Barta bounds for the 3dδ level of SH¹⁶⁺ at R = 0.6

An electron in ℝ³ has H = −½Δ − 16/r_A − 1/r_B in atomic units, with A and B fixed 0.6 apart. With ξ = (r_A+r_B)/0.6 and η = (r_B−r_A)/0.6, 3dδ is ρ²e^(2iφ)f(ξ)g(η), in cylindrical ρ and φ, where f has no node and g has no node. We enclose its energy E without any integral.

Bounds are rounded outwards (lower ones down, upper ones up). Gaps come from the printed bounds.

The atomic ψ = ρ²e^(2iφ)exp(−(16/3)r_A) has Hψ/ψ = −128/9 − 1/r_B, which has no floor. With both cusps, ρ²e^(2iφ)exp(−(16/3)r_A − (1/3)r_B) has Hψ/ψ = −257/18 − (16/9)cos θ, where AB subtends θ at the electron, so −289/18 ≤ E ≤ −25/2.

For E = −(50/9)p², 2r_Ar_B(H−E) acts on fg as the sum of
X = −(ξ²−1)∂² − 6ξ∂ + p²(ξ²−1) − 10.2ξ and Y = −(1−η²)∂² + 6η∂ + p²(1−η²) − 9η.
X's lowest eigenvalue α and Y's lowest β grow with p and cancel at 3dδ, so α + β ≥ 0 at some p proves E ≥ −(50/9)p². By Barta's inequality they lie within the ranges of Xf/f and Yg/g for positive trial functions.

From below, take p = 1.675, t = (ξ−1)/(ξ+1) in [0,1), and f = (ξ+1)^(0.05) e^(−1.675ξ)h(t). Then Xf/f has the term (3.35×3.05 − 10.2)ξ ≥ 0.0175, and the rest is −0.3175 − 0.1025t − [t(1−t)²h″ + (3 − 8.6t − 1.1t²)h′]/h. Put h = exp(∫v dt) with v = 0.01. That makes the rest
−0.3475 − 0.0166t + 0.0112t² − 0.0001t³,
whose turning and end values are −0.3475 at t = 0, −0.3537 at 0.75 and −0.3530 at 1. Adding the ξ term's 0.0175, α ≥ −0.337.
Put g = exp(∫v dη) with v = 1.51 + 0.08η. Then Yg/g = 2.8056 − 9η − 2.8056η² − (1−η²)(2.3601 + 0.2416η + 0.0064η²) + 6η(1.51 + 0.08η)
= 0.4455 − 0.1816η + 0.0281η² + 0.2416η³ + 0.0064η⁴,
whose turning and end values are 0.4200 at η = −1, 0.5143 at −0.55, 0.3917 at 0.46 and 0.5400 at 1. So β ≥ 0.391, α + β ≥ 0.054, and E ≥ −(50/9)(1.675)² ≥ −15.59. Here and below, coefficients are shown rounded, but each step and value uses the exact ones.

From above, take p = 1.66, and f = (ξ+1)^(0.07) e^(−1.66ξ)h(t). Then Xf/f has the term (3.32×3.07 − 10.2)ξ ≤ −0.0076, and the rest is −0.4424 − 0.1449t − [t(1−t)²h″ + (3 − 8.5t − 1.14t²)h′]/h. Put h = exp(∫v dt) with v = 0.02. That makes the rest
−0.5024 + 0.0247t + 0.0236t² − 0.0004t³,
which runs from −0.5024 at t = 0 to −0.4545 at 1. Adding the ξ term's −0.0076, α ≤ −0.462.
Put g = exp(∫v dη) with v = 1.53 + 0.04η. Then Yg/g = 2.7556 − 9η − 2.7556η² − (1−η²)(2.3809 + 0.1224η + 0.0016η²) + 6η(1.53 + 0.04η)
= 0.3747 + 0.0576η − 0.1363η² + 0.1224η³ + 0.0016η⁴,
which runs from 0.0600 at η = −1 to 0.4200 at 1. So β ≤ 0.420, α + β ≤ −0.042, and E ≤ −(50/9)(1.66)² ≤ −15.30.

At p = 1.675, α's floor −0.337 becomes −0.41 without the coefficient 0.01. At p = 1.675, β's floor 0.391 becomes −8.52 without the coefficient 1.51 and −0.06 without the coefficient 0.08. Without (ξ+1)^(0.05), Xf/f would fall like −0.15ξ and give no bound.

Tuning p and the polynomials in the two exponents, of the listed degrees in t and η, gives these bounds on E. It starts from a fit to the finite-difference results below. The slack is how far the floors lie under α and β at the true p.
degrees | lower | upper | gap/(−E) | slack under α, β | time
0, 0 | −39.4 | −6.3 | 214% | 0.08, 9 | 5 ms
0, 1 | −16.06 | −15.36 | 4.5% | 0.08, 0.4 | 30 ms
1, 2 | −15.490 | −15.446 | 0.28% | 0.0002, 0.02 | 80 ms
1, 3 | −15.4647 | −15.4553 | 0.061% | 0.0002, 0.004 | 60 ms
2, 4 | −15.46004 | −15.45954 | 0.0032% | 3×10⁻⁶, 0.0003 | 80 ms
3, 6 | −15.4597092 | −15.4597055 | 2.4×10⁻⁵% | <10⁻⁶, 2×10⁻⁶ | 0.1 s

Finite differences, uncertified, give E ≈ −15.4597 and α = −β ≈ −0.4022. At degree 2, the best Yg/g touches its floor at −1.00 (weight 0.08) and 0.48 (weight 0.92), the weights being the Lagrange multipliers of the search for the highest floor. As a distribution these have ⟨η⟩ = 0.36 and ⟨η²⟩ = 0.29, against the true 0.39 and 0.25.